Moment hierarchy for a compass–Γ-type model on the diamond-decorated square lattice, K = (−1, −1, −1), Γ = 0.5

Spins 1/2 with Pauli matrices σ = (X, Y, Z) sit on the infinite square lattice with every bond replaced by a bonded pair of sites, each joined to both its ends. Its 2D cell has five sites (A, B1 to B4), and B1(1,0) is B1 shifted by (1,0) cells. Each cell's ten bonds form three symmetry classes:
class 1, K₁ = −1: x-bonds A–B1(1,0), A–B2, A–B3, A–B4(0,1) (making four-arm stars)
class 2, K₂ = −1: y-bonds A–B2(1,0), A–B4; z-bonds A–B1, A–B3(0,1) (making four-arm stars)
class 3, K₃ = −1: x-bonds B1–B2, B3–B4 (making dimers)
H = Σ K σᵞᵢσᵞⱼ + Γ Σ (σᵅᵢσᵝⱼ + σᵝᵢσᵅⱼ) counts each bond once, with Γ = 0.5. Here γ is the bond's own axis, and α and β are the other two. Bound the ground-state energy per site, e.

Bounds and proved ranges are rounded outwards (lower ends down, upper ends up). Gaps and percentages come from the printed numbers.

Let k₁, k₂, k₃ be the means of ⟨σᵞσᵞ⟩ over each class and g₁, g₂, g₃ those of ⟨σᵅσᵝ + σᵝσᵅ⟩ over each class. Then e = −0.8 k₁ − 0.8 k₂ − 0.4 k₃ + 0.4 g₁ + 0.4 g₂ + 0.2 g₃. A symmetry that permutes the bonds' axes permutes X, Y and Z with them, by a rotation that includes time reversal if the permutation is odd. One bond is diagonal in Bell states, with levels 1, 1, −2, 0. Term by term, e ≥ −2 × 2 = −4.0000.

Any state bounds e from above. These repeat a unit along the given cell vectors, perhaps with commuting or disjoint gates on top, so that interval arithmetic can evaluate them on the infinite lattice.
optimized unit | repeated by | e ≤
five unentangled spins | (1,0) (0,1) | −1.2713
five spins with 10 commuting gates exp(−iθSᶻSᶻ), one a bond, in local axes | (1,0) (0,1) | −1.4849
one 15-site cluster | (1,1) (1,−2) | −1.4923
one 15-site cluster joined by three 4-site gates | (1,2) (1,−1) | −1.5509

The matrix ⟨P†Q⟩ over any list of operators is positive semidefinite in every state. A ground state averaged over symmetries keeps its energy, so entries can be equated under translations and 4 point operations, and many vanish or coincide by spin symmetries and time reversal. Optimizing over the remaining entries, or moments, is a semidefinite program, whose dual certificate is verified in interval arithmetic. Lists are centred on A and B1, with 1 included, and reach is the sum of an operator's sites' distances from the centre, in bonds. For example, with A, B2, B4, B1 as sites 0 to 3, the matrix's real part includes
P \ Q | X₀ | X₁ | Y₃ | iZ₀Y₂ | iZ₀Z₁
X₀ | 1 | k₁ | ⟨X₀Y₃⟩ | k₂ | ⟨Y₀Z₁⟩
X₁ | k₁ | 1 | ⟨X₁Y₃⟩ | 0 | ⟨Z₀Y₁⟩
Y₃ | ⟨X₀Y₃⟩ | ⟨X₁Y₃⟩ | 1 | 0 | 0
iZ₀Y₂ | k₂ | 0 | 0 | 1 | ⟨Z₁Y₂⟩
iZ₀Z₁ | ⟨Y₀Z₁⟩ | ⟨Z₀Y₁⟩ | 0 | ⟨Z₁Y₂⟩ | 1

rung | operators added (how many at each centre) | moments | e ≥ | relative gap to −1.5509 | seconds
1 | X, Y, Z to reach 1 (27+12); H's own bond strings to reach 1 (24+9) | 93 | −1.9538 | 26% | <0.1
2 | X, Y, Z to reach 3 (111+66); H's own bond strings to reach 2 (36+15) | 749 | −1.8747 | 21% | 0.7
3 | other Pauli strings on bonds to reach 2 (72+30) | 1333 | −1.7154 | 11% | 2
4 | X, Y, Z to reach 6 (291+336); H's own bond strings to reach 4 (60+69) | 4341 | −1.7053 | 10% | 51

Starting from rung 3's −1.7154, each group of operators is either dropped or extended by one shell, and the extensions' gains were used to choose rung 4:
operators | e ≥ if dropped | next reach (how many) | moments | e ≥ if extended
X, Y, Z | −1.7746 | 4 (135+162) | 1799 | −1.7104
H's own bond strings | −1.7352 | 3 (60+51) | 2269 | −1.7146
other Pauli strings on bonds | −1.8747 | not run | – | –
Dropping other Pauli strings on bonds costs most, 0.1593 or 97% of that rung's gap. Of the extensions that were run, that of X, Y, Z gains most, 0.005 or 3.0% of that rung's gap.

Rung 4 raises the −4.0000 found by hand to −1.7053, with a separate certificate that isn't printed. So −1.7053 ≤ e ≤ −1.5509, which is 0.2796 to 0.4340 below the unentangled state's −1.2713. Diagonalizing 10 sites with periods (1,1) (1,−1) gives an uncertified −1.6362. Minimizing and maximizing a mean under rung 3 and e ≤ −1.5509 bounds it too.
symmetry-averaged mean | rung 4, uncertified | best trial state | proved range
k₁ | 0.407 | 0.653 | −0.004 to 0.868
k₂ | 0.452 | 0.238 | 0.090 to 0.651
k₃ | 0.693 | 0.867 | not run
g₁ | −0.733 | −0.462 | not run
g₂ | −0.487 | −0.250 | not run
g₃ | −1.263 | −1.035 | −1.766 to −0.177

At other values of Γ, rung 3 and a state with commuting gates, its repeating unit and angles chosen afresh for each row, give these bounds, beside some of the rung's uncertified means:
Γ | e ≥ | e ≤ | relative gap | g₁ | g₂ | g₃
−0.1 | −1.3025 | −1.2756 | 2.1% | 0.20 | 0.19 | 0.42
0.1 | −1.2999 | −1.2739 | 2.0% | −0.18 | −0.12 | −0.39
0.3 | −1.4484 | −1.3349 | 8.5% | −0.55 | −0.31 | −1.01
0.7 | −2.0237 | −1.8089 | 12% | −0.79 | −0.54 | −1.32
0.9 | −2.3469 | −2.0860 | 13% | −0.81 | −0.58 | −1.34
1.3 | −3.0172 | −2.7110 | 11% | −0.83 | −0.63 | −1.35